Sharing out the kinetic energy in LiH₆⁸⁺ as a piece of the diamond lattice

Nuclei 1–7, of charges 1, 1, 1, 1, 3, 1, 1, are fixed at (0,0,1), (0,4,1), (1,1,2), (1,3,0), (2,2,1), (3,3,2) and (4,4,1), in units of 0.6/√3. An electron in ℝ³, at distances r₁, …, r₇ from them, has H = −½Δ − 1/r₁ − 1/r₂ − 1/r₃ − 1/r₄ − 3/r₅ − 1/r₆ − 1/r₇ in atomic units. How well do fragments of fewer than 7 nuclei bound its ground energy E from below?

Bounds are rounded outwards (lower ones down, upper ones up). Gaps, and the percentages of them closed, come from the printed bounds.

The point group Cs makes the sites within {1,7} and {3,6} equivalent. The distances are
site | to 1 | to 2 | to 3 | to 4 | to 5 | to 6 | to 7
1 | 0 | 1.39 | 0.6 | 1.15 | 0.980 | 1.51 | 1.96
2 | 1.39 | 0 | 1.15 | 0.6 | 0.980 | 1.15 | 1.39
3 | 0.6 | 1.15 | 0 | 0.980 | 0.6 | 0.980 | 1.51
4 | 1.15 | 0.6 | 0.980 | 0 | 0.6 | 0.980 | 1.15
5 | 0.980 | 0.980 | 0.6 | 0.6 | 0 | 0.6 | 0.980

If H is an average of Hamiltonians with charges on fewer sites, E is at least the average of their ground energies, since H's ground state is a trial state for each of these fragments. If each fragment's weight is shared among its images under Cs, it's enough to match the total charges 2 on {1,7}, 1 on {2}, 2 on {3,6}, 1 on {4} and 3 on {5}. Single atoms do best with charge 9 each and the weights 2/9, 1/9, 2/9, 1/9 and 1/3, which gives E ≥ −40.5. For more sites, a search with linear programs picks weights, and charges in steps of 0.5. Beyond pairs it skips some sets of sites, favouring the most spread out. Pairs are certified in spheroidal coordinates, larger fragments by Birman–Schwinger.

With nearest-neighbour pairs:
−½Δ − 6/r₁ − 3/r₃ (sites 0.6 apart) ≥ −23.16, weight 1/3
−½Δ − 6/r₂ − 3/r₄ (sites 0.6 apart) ≥ −23.16, weight 1/6
−½Δ − 3/r₃ − 6/r₅ (sites 0.6 apart) ≥ −23.16, weight 1/3
−½Δ − 3/r₄ − 6/r₅ (sites 0.6 apart) ≥ −23.16, weight 1/6
The charges add up: (1/3)(6) = 2 on {1,7}; (1/6)(6) = 1 on {2}; (1/3)(3) + (1/3)(3) = 2 on {3,6}; (1/6)(3) + (1/6)(3) = 1 on {4}; (1/3)(6) + (1/6)(6) = 3 on {5}. So E ≥ −(1/3)(23.16) − (1/6)(23.16) − (1/3)(23.16) − (1/6)(23.16) ≥ −23.16.

With all pairs:
−½Δ − 4.5/r₁ − 4.5/r₅ (sites 0.980 apart) ≥ −15.45, weight 4/9
−½Δ − 4.5/r₂ − 4.5/r₅ (sites 0.980 apart) ≥ −15.45, weight 2/9
−½Δ − 4.5/r₃ − 4.5/r₄ (sites 0.980 apart) ≥ −15.45, weight 2/9
−½Δ − 4.5/r₃ − 4.5/r₆ (sites 0.980 apart) ≥ −15.45, weight 1/9
The charges add up: (4/9)(4.5) = 2 on {1,7}; (2/9)(4.5) = 1 on {2}; (2/9)(4.5) + (1/9)(9) = 2 on {3,6}; (2/9)(4.5) = 1 on {4}; (4/9)(4.5) + (2/9)(4.5) = 3 on {5}. So E ≥ −(4/9)(15.45) − (2/9)(15.45) − (2/9)(15.45) − (1/9)(15.45) ≥ −15.45.

With triples:
−½Δ − 1.5/r₁ − 2/r₂ − 4/r₅ (sites 1.39, 0.980, 0.980 apart) ≥ −11.67, weight 19/78
−½Δ − 2/r₁ − 2.5/r₂ − 4/r₅ ≥ −12.75, weight 8/39
−½Δ − 2.5/r₁ − 4/r₅ − 1.5/r₆ (sites 0.980, 1.51, 0.6 apart) ≥ −13.09, weight 1/6
−½Δ − 3/r₁ − 4/r₅ − 3/r₇ (sites 0.980, 1.96, 0.980 apart) ≥ −14.23, weight 7/52
−½Δ − 3.5/r₃ − 4/r₄ − 3.5/r₆ (sites 0.980, 0.980, 0.980 apart) ≥ −16.03, weight 1/4
The charges add up: (19/78)(1.5) + (8/39)(2) + (1/6)(2.5) + (7/52)(6) = 2 on {1,7}; (19/78)(2) + (8/39)(2.5) = 1 on {2}; (1/6)(1.5) + (1/4)(7) = 2 on {3,6}; (1/4)(4) = 1 on {4}; (19/78)(4) + (8/39)(4) + (1/6)(4) + (7/52)(4) = 3 on {5}. So E ≥ −(19/78)(11.67) − (8/39)(12.75) − (1/6)(13.09) − (7/52)(14.23) − (1/4)(16.03) ≥ −13.57.

With quadruples:
−½Δ − 2.5/r₁ − 1.5/r₂ − 3/r₅ − 2.5/r₆ (sites 1.39, 0.980, 1.51, 0.980, 1.15, 0.6 apart) ≥ −12.95, weight 1/7
−½Δ − 2.5/r₁ − 1.5/r₂ − 3.5/r₅ − 2.5/r₆ ≥ −14.59, weight 1/14
−½Δ − 3/r₁ − 1.5/r₂ − 3/r₅ − 2.5/r₆ ≥ −13.45, weight 1/14
−½Δ − 3/r₁ − 2/r₂ − 3/r₅ − 2.5/r₆ ≥ −13.97, weight 2/7
−½Δ − 0.5/r₁ − 4/r₃ − 4/r₄ − 4/r₆ (sites 0.6, 1.15, 1.51, 0.980, 0.980, 0.980 apart) ≥ −18.39, weight 1/14
−½Δ − 0.5/r₁ − 2/r₄ − 3.5/r₅ − 0.5/r₇ (sites 1.15, 0.980, 1.96, 0.6, 1.15, 0.980 apart) ≥ −10.66, weight 5/14
The charges add up: (1/7)(2.5) + (1/14)(2.5) + (1/14)(3) + (2/7)(3) + (1/14)(0.5) + (5/14)(1) = 2 on {1,7}; (1/7)(1.5) + (1/14)(1.5) + (1/14)(1.5) + (2/7)(2) = 1 on {2}; (1/7)(2.5) + (1/14)(2.5) + (1/14)(2.5) + (2/7)(2.5) + (1/14)(8) = 2 on {3,6}; (1/14)(4) + (5/14)(2) = 1 on {4}; (1/7)(3) + (1/14)(3.5) + (1/14)(3) + (2/7)(3) + (5/14)(3.5) = 3 on {5}. So E ≥ −(1/7)(12.95) − (1/14)(14.59) − (1/14)(13.45) − (2/7)(13.97) − (1/14)(18.39) − (5/14)(10.66) ≥ −12.97.

All 7 nuclei together, with 9 Sturmian shells each, give −12.427 ≤ E ≤ −12.367 in 2.0 s. Gaps are measured from −12.367.
fragments | site sets tried | lower | gap/(−E) | previous gap closed | added time
atoms | 5 | −40.5 | 227% | – | –
nearest-neighbour pairs | 4 | −23.16 | 87% | 62% | 0.5 s
all pairs | 13 | −15.45 | 25% | 71% | 0.5 s
triples | 10 | −13.57 | 9.7% | 61% | 16 s
quadruples | 10 | −12.97 | 4.9% | 50% | 52 s

By weight, the chosen pairs are 0.980 apart, against 1.04 over all 21 pairs. Searching again without one pair and its equivalents takes −15.45 to −16.31 for {1,5}, −16.10 for {2,5}, −15.79 for {3,4} and −15.65 for {3,6}. The pair bound lets each fragment choose its own state, with these uncertified moments:
state | ⟨−½Δ⟩ | ⟨1/r⟩ at 1,7 | ⟨1/r⟩ at 2 | ⟨1/r⟩ at 3,6 | ⟨1/r⟩ at 4 | ⟨1/r⟩ at 5
{1,5}, charges 4.5, 4.5 | 8.84 | 2.70 | – | – | – | 2.70
{2,5}, charges 4.5, 4.5 | 8.84 | – | 2.70 | – | – | 2.70
{3,4}, charges 4.5, 4.5 | 8.84 | – | – | 2.70 | 2.70 | –
{3,6}, charges 4.5, 4.5 | 8.84 | – | – | 2.70 | – | –
all 7 | 5.3 | 1.03 | 1.09 | 1.64 | 1.68 | 3.20
On average they pay 8.84 of kinetic energy for 24.3 of attraction, where the real state pays 5.3 for 17.7.